Bound states of a network with four attractive vertices and one lead

The wires are AB, AD, BC, CE, DG, DK, EF, EH, FJ, GI, HK, IJ, IL of length 1. A half-infinite lead starts at G. A continuous ψ has the energy ∫ψ′² + Σαψ(vertex)², with α = −1 at D and F; α = −1/2 at H and J; α = 0 at E, G, I and L; α = 2 at C and K; α = 3 at A and B. Count the levels λ = −κ² below the continuum, and bound them.

Bounds on λ and κ are rounded outwards (lower ones down, upper ones up), and for the supersolution κ coth κℓ is rounded down and κ/sinh κℓ up. Percentages and factors come from the printed bounds, and are rounded up.

For given vertex values, named after the vertices, the least energy is approached with ψ linear on the wires and nearly constant on the leads:

5A² + 5B² + 4C² + 2D² + 3E² + F² + 2G² + 3H²/2 + 3I² + 3J²/2 + 4K² + L² − 2AB − 2AD − 2BC − 2CE − 2DG − 2DK − 2EF − 2EH − 2FJ − 2GI − 2HK − 2IJ − 2IL
= (L − I)² + 5(A − B/5 − D/5)² + (24/5)(B − 5C/24 − D/24)² + (91/24)(C − D/91 − 24E/91)² + (F − E − J)² + 2(G − D/2 − I/2)² + (3/2)(H − 2E/3 − 2K/3)² + (3/2)(I − D/3 − 2J/3)² − (1/6)(J + 2D + 6E)² + (163/91)(D + 181E/163 − 91K/163)² + (2377/489)(E + 217K/2377)² + (6500/2377)K².

With one negative square, there is exactly one negative level.

Cutting every wire at its midpoint lowers all levels, and forcing ψ = 0 at a vertex's neighbours raises the lowest. Either way, each attractive vertex is left at the centre of a star, whose κ solves one equation.

vertex | cut star | pinned star
D | κ[3 tanh(κ/2)] = 1, κ ≤ 0.84 | unbound: Σ1/ℓ = 3 ≥ 1
F | κ[2 tanh(κ/2)] = 1, κ ≤ 1.044 | unbound: Σ1/ℓ = 2 ≥ 1
H, J | κ[2 tanh(κ/2)] = 1/2, κ ≤ 0.723 | unbound: Σ1/ℓ = 2 ≥ 1/2

So λ₁ ≥ −1.09. No pinned star binds, though the network does.

For given vertex values, the least energy plus κ²∫ψ² is a quadratic form. Its matrix Q has the diagonal α + κ×(leads) + Σκ coth κℓ and the off-diagonals −κ/sinh κℓ. At κ = 0.51, (κ coth κℓ, κ/sinh κℓ) is (1.085, 0.958) for ℓ = 1. Rounded down and applied to (4, 3, 12, 17, 49, 119, 24, 35, 48, 96, 12, 43), Q gives

A: 5.170×4 − 0.958×(3 + 17) = 1.52
B: 5.170×3 − 0.958×(4 + 12) = 0.182
C: 4.170×12 − 0.958×(3 + 49) = 0.224
D: 2.255×17 − 0.958×(4 + 24 + 12) = 0.015
E: 3.255×49 − 0.958×(12 + 119 + 35) = 0.467
F: 1.170×119 − 0.958×(49 + 96) = 0.32
G: 2.680×24 − 0.958×(17 + 48) = 2.05
H: 1.670×35 − 0.958×(49 + 12) = 0.012
I: 3.255×48 − 0.958×(24 + 96 + 43) = 0.086
J: 1.670×96 − 0.958×(119 + 48) = 0.334
K: 4.170×12 − 0.958×(17 + 35) = 0.224
L: 1.085×43 − 0.958×48 = 0.671

Such a positive vector with no negative row (a supersolution) makes Q positive semidefinite, so λ₁ ≥ −0.2601. In general Q has one negative pivot for each level below −κ². Take the pivots from A to L.

At κ = 0.504 they are 5.17, 4.99, 3.98, 2.07, 3.02, 0.862, 2.23, 1.25, 2.84, 0.184, 2.30, 0.0077, and at 0.503 the negative one is L's −0.010, so −0.2541 ≤ λ₁ ≤ −0.2530.

Against that upper bound, κ² of the deepest cut star overstates the binding energy by at most a factor of 4.4, and the supersolution, with κ set just above the numerical ground state's, overstates it by at most 2.9%.

With R the inverse of the zero-energy form's matrix, changing one α by −1/Rᵥᵥ makes that form singular, and a level passes through zero.

vertex | α | Rᵥᵥ | the count becomes
A | 3 | 1/4 | 2 for α < −1
B | 3 | 0.2211 | 2 for α < about −1.52
C | 2 | 18/65 | 2 for α < −29/18 ≈ −1.61
D | −1 | 0.9711 | 2 for α < about −2.03
E | 0 | 0.2088 | 2 for α < about −4.79
F | −1 | −0.9057 | 0 for α ≥ about 0.104
G | 0 | 0.8351 | 2 for α < about −1.20
H | −1/2 | 58/65 | 2 for α < −47/29 ≈ −1.62
I | 0 | 4/13 | 2 for α < −13/4
J | −1/2 | −0.6111 | 0 for α ≥ about 1.14
K | 2 | 0.36569 | 2 for α < about −0.735
L | 0 | 17/13 | 2 for α < −13/17 ≈ −0.765